Vibrational levels v = 0 to 7 of ⁹Be¹⁵N

The ⁴Σ⁻ state of ⁹Be¹⁵N, not rotating and with electron spin ignored, is modelled in cm⁻¹ on the whole line by

H = −11.98 d²/dx² + V, V = 17200y² + 1700y³ − 1400y⁴ − 2200y⁵ + 300y⁶, y = 1 − e⁻ˣ < 1.

Here x = 2(r − 1.618) for a bond length r in Å, and the reduced mass 5.6298 u gives the kinetic coefficient K = 11.98. V was fitted to CCSD(T)/def2-TZVPP energies from 1.34 to 2.15 Å (rms error 10 cm⁻¹ about its unrounded minimum) and made to keep a single well outside that range; the rounded numbers define H.

Enclose the eigenvalues E₀ < … < E₇. Could a single Morse curve have these 8 levels? All claims are about this model, not about experiment.

Bounds, including derived ones and any figure marked "at least", are rounded outwards (lower ones down, upper ones up). Unless stated otherwise, widths and differences come from the printed numbers.

A lower bound on E₇ from a trial function needs one on E₈ first. The Morse curve M = 15600y² lies under V, since V − M ≈ 1600y² + 1700y³ − 1400y⁴ − 2200y⁵ + 300y⁶ is never negative for y ≤ 1 (Sturm's theorem). Its levels, 864.6109(v + ½) − 11.98(v + ½)², are lower bounds by the min–max principle: E₀ ≥ 429.3, E₁ ≥ 1269.9, E₂ ≥ 2086.6, E₃ ≥ 2879.3, E₄ ≥ 3648.1, E₅ ≥ 4392.9, E₆ ≥ 5113.8, E₇ ≥ 5810.7 and E₈ ≥ 6483.6.

As trial functions take φ_v = exp(−(37.27 − v)x − 37.5e⁻ˣ) L_v^(74.54 − 2v)(75e⁻ˣ), with L a Laguerre polynomial. They are the eigenfunctions of a Morse curve close to 16847(y + 0.0072)², and their mean energies ε and variances σ² are rational. Kato's inequalities, ε − σ²/(β − ε) ≤ E_v ≤ ε + σ²/(ε − α) for E_(v−1) ≤ α < ε < β ≤ E_(v+1), pass each level's best bound so far to its neighbour. Going down, the first step is 6118.435 − 1108.6/(6483.6 − 6118.435) for E₇. Going up from E₀ ≤ 450.97, the first step is 1334.544 + 910.06/883.574 for E₁.

v | ε | σ² | lower | upper
0 | 450.966 | 482.3 | 450.41 | 450.97
1 | 1334.544 | 910.06 | 1333.48 | 1335.58
2 | 2194.225 | 814.9 | 2193.24 | 2195.18
3 | 3029.518 | 650.7 | 3028.71 | 3030.30
4 | 3839.975 | 596.6 | 3839.21 | 3840.72
5 | 4625.188 | 679.6 | 4624.29 | 4626.06
6 | 5384.785 | 862.9 | 5383.60 | 5385.93
7 | 6118.435 | 1108.6 | 6115.39 | 6119.95

Lehmann's method uses all functions at once: if (H − λ)(H − 6483.6) is negative on a j-dimensional space, at least j levels lie between λ and 6483.6, and as at most 8 lie below that, E_(8−j) > λ. Take exp(−(30.27 + k)x − 37.5e⁻ˣ) for k = 0, …, N − 1, which span φ₀ to φ₇ at N = 8. With Ritz values from above, the widths for some of the levels, in parts per million of the fundamental (884.0 cm⁻¹), are as follows. The first row is the table above, and the others are taken before rounding. Only the first row's time includes optimizing the exponents.

functions | E₀ | E₁ | E₃ | E₅ | E₆ | E₇ | time
one each | 630 | 2400 | 1800 | 2000 | 2600 | 5200 | 700 ms
N = 8 | <0.001 | 0.10 | 39 | 290 | 630 | 2600 | 10 ms
N = 12 | <0.001 | <0.001 | 0.0020 | 0.044 | 1.9 | 450 | 10 ms
N = 16 | <0.001 | <0.001 | <0.001 | <0.001 | 0.0037 | 0.55 | 20 ms

For v = 2 and 3, ε is provably below E_v (by up to 0.11), so the mean alone would have been a false upper bound. The best of these enclosures for ⁹Be¹⁵N, rounded outwards, are:

v | E_v | E_v − 2E_(v−1) + E_(v−2)
0 | [450.47488, 450.47489] | –
1 | [1334.52179, 1334.52180] | –
2 | [2194.33825, 2194.33826] | [−24.23047, −24.23043]
3 | [3029.59803, 3029.59804] | [−24.55670, −24.55666]
4 | [3839.96190, 3839.96191] | [−24.89593, −24.89589]
5 | [4625.08340, 4625.08341] | [−25.24239, −25.24235]
6 | [5384.61486, 5384.61488] | [−25.59006, −25.59001]
7 | [6118.21274, 6118.21324] | [−25.93362, −25.93307]

A Morse spectrum has equal second differences, so these levels are not one. Extrapolating it from the lowest three gives 21E₂ − 35E₁ + 15E₀ for v = 7. That lies in [6129.96345, 6129.96416], and is too high by at least 11 cm⁻¹.

Gaps and ratios use the printed bounds unless stated. Intermediate decimals and uncertified values are each rounded from full precision.